Bound states of a network with six attractive vertices and one lead

The wires are AD, BE, CF, EG, EH, FH of length 1; AB, BC of length 2. A half-infinite lead starts at C. A continuous ψ has the energy ∫ψ′² + Σαψ(vertex)², with α = −2 at A, B, E, F, G and H; α = 0 at C and D. Count the levels λ = −κ² below the continuum, and bound them.

Bounds on λ and κ are rounded outwards (lower ones down, upper ones up), and for the supersolution κ coth κℓ is rounded down and κ/sinh κℓ up. Percentages and factors come from the printed bounds, and are rounded up.

For given vertex values, named after the vertices, the least energy is approached with ψ linear on the wires and nearly constant on the leads:

−A²/2 + 3C²/2 + D² + E² − G² − AB − 2AD − BC − 2BE − 2CF − 2EG − 2EH − 2FH
= (D − A)² − (3/2)(A + B/3)² − (G + E)² + (1/6)(B − 3C − 6E)² − 4(E + 3C/4 + H/4)² + (9/4)(C − 4F/9 + H/3)² − (4/9)(F + 3H/2)² + H².

With four negative squares, there are exactly four negative levels.

Cutting every wire at its midpoint lowers all levels, and forcing ψ = 0 at a vertex's neighbours raises the lowest. Either way, each attractive vertex is left at the centre of a star, whose κ solves one equation.

vertex | cut star | pinned star
A | κ[tanh(κ/2) + tanh(κ)] = 2, κ ≤ 1.362 | κ[coth(κ) + coth(2κ)] = 2, κ ≥ 0.742
B | κ[tanh(κ/2) + 2 tanh(κ)] = 2, κ ≤ 1.005 | unbound: Σ1/ℓ = 2 ≥ 2
E | κ[3 tanh(κ/2)] = 2, κ ≤ 1.223 | unbound: Σ1/ℓ = 3 ≥ 2
F, H | κ[2 tanh(κ/2)] = 2, κ ≤ 1.544 | unbound: Σ1/ℓ = 2 ≥ 2
G | κ[tanh(κ/2)] = 2, κ ≤ 2.4 | κ[coth(κ)] = 2, κ ≥ 1.91

So −5.76 ≤ λ₁ ≤ −3.64.

For given vertex values, the least energy plus κ²∫ψ² is a quadratic form. Its matrix Q has the diagonal α + κ×(leads) + Σκ coth κℓ and the off-diagonals −κ/sinh κℓ. At κ = 2.01, (κ coth κℓ, κ/sinh κℓ) is (2.083, 0.549) for ℓ = 1; (2.011, 0.073) for ℓ = 2. Rounded down and applied to (1, 1, 1, 1, 3, 1, 20, 2), Q gives

A: 2.094×1 − 0.073×1 − 0.549×1 = 1.472
B: 4.105×1 − 0.073×(1 + 1) − 0.549×3 = 2.312
C: 6.104×1 − 0.073×1 − 0.549×1 = 5.482
D: 2.083×1 − 0.549×1 = 1.534
E: 4.249×3 − 0.549×(1 + 20 + 2) = 0.12
F: 2.166×1 − 0.549×(1 + 2) = 0.519
G: 0.083×20 − 0.549×3 = 0.013
H: 2.166×2 − 0.549×(3 + 1) = 2.136

Such a positive vector with no negative row (a supersolution) makes Q positive semidefinite, so λ₁ ≥ −4.0401. In general Q has one negative pivot for each level below −κ². Take the pivots from A to H.

At κ = 2.002 they are 2.08, 4.08, 6.08, 1.93, 4.15, 2.10, 0.0034, 0.351, and at 2.001 the negative one is H's −0.34, so −4.0081 ≤ λ₁ ≤ −4.0040.
At κ = 1.254 they are 0.747, 1.96, 3.98, 0.640, 2.11, 0.800, −0.812, 0.00025, and at 1.253 the negative ones are G's −0.81 and H's −0.0037, so −1.5726 ≤ λ₂ ≤ −1.5700.
At κ = 1.115 they are 0.525, 1.55, 3.60, 0.011, −1.98, 0.603, −0.298, 1.03, and at 1.114 the negative ones are E's −7.1, G's −0.53 and H's −0.018, so −1.2433 ≤ λ₃ ≤ −1.2409.
At κ = 0.4 they are −0.345, 0.846, 1.82, 1.64, −1.79, −0.264, 0.050, 0.334, and at 0.399 the negative ones are A's −0.35, E's −1.8, F's −0.27 and H's −0.022, so −0.16000 ≤ λ₄ ≤ −0.15920.

Against those upper bounds, κ² of the deepest cut stars overstates the binding energies by at most 44%, 52%, 93% and a factor of 12, and the supersolution, with κ set just above the numerical ground state's, overstates the first by at most 0.91%.

With R the inverse of the zero-energy form's matrix, changing one α by −1/Rᵥᵥ makes that form singular, and a level passes through zero.

vertex | α | Rᵥᵥ | the count becomes
A | −2 | −1 | 3 for α ≥ −1
B | −2 | −3 | 3 for α ≥ −5/3
C | 0 | 1 | 5 for α < −1
D | 0 | 0 | 4 for every α
E | −2 | 0 | 4 for every α
F | −2 | 0 | 4 for every α
G | −2 | −1 | 3 for α ≥ −1
H | −2 | 1 | 5 for α < −3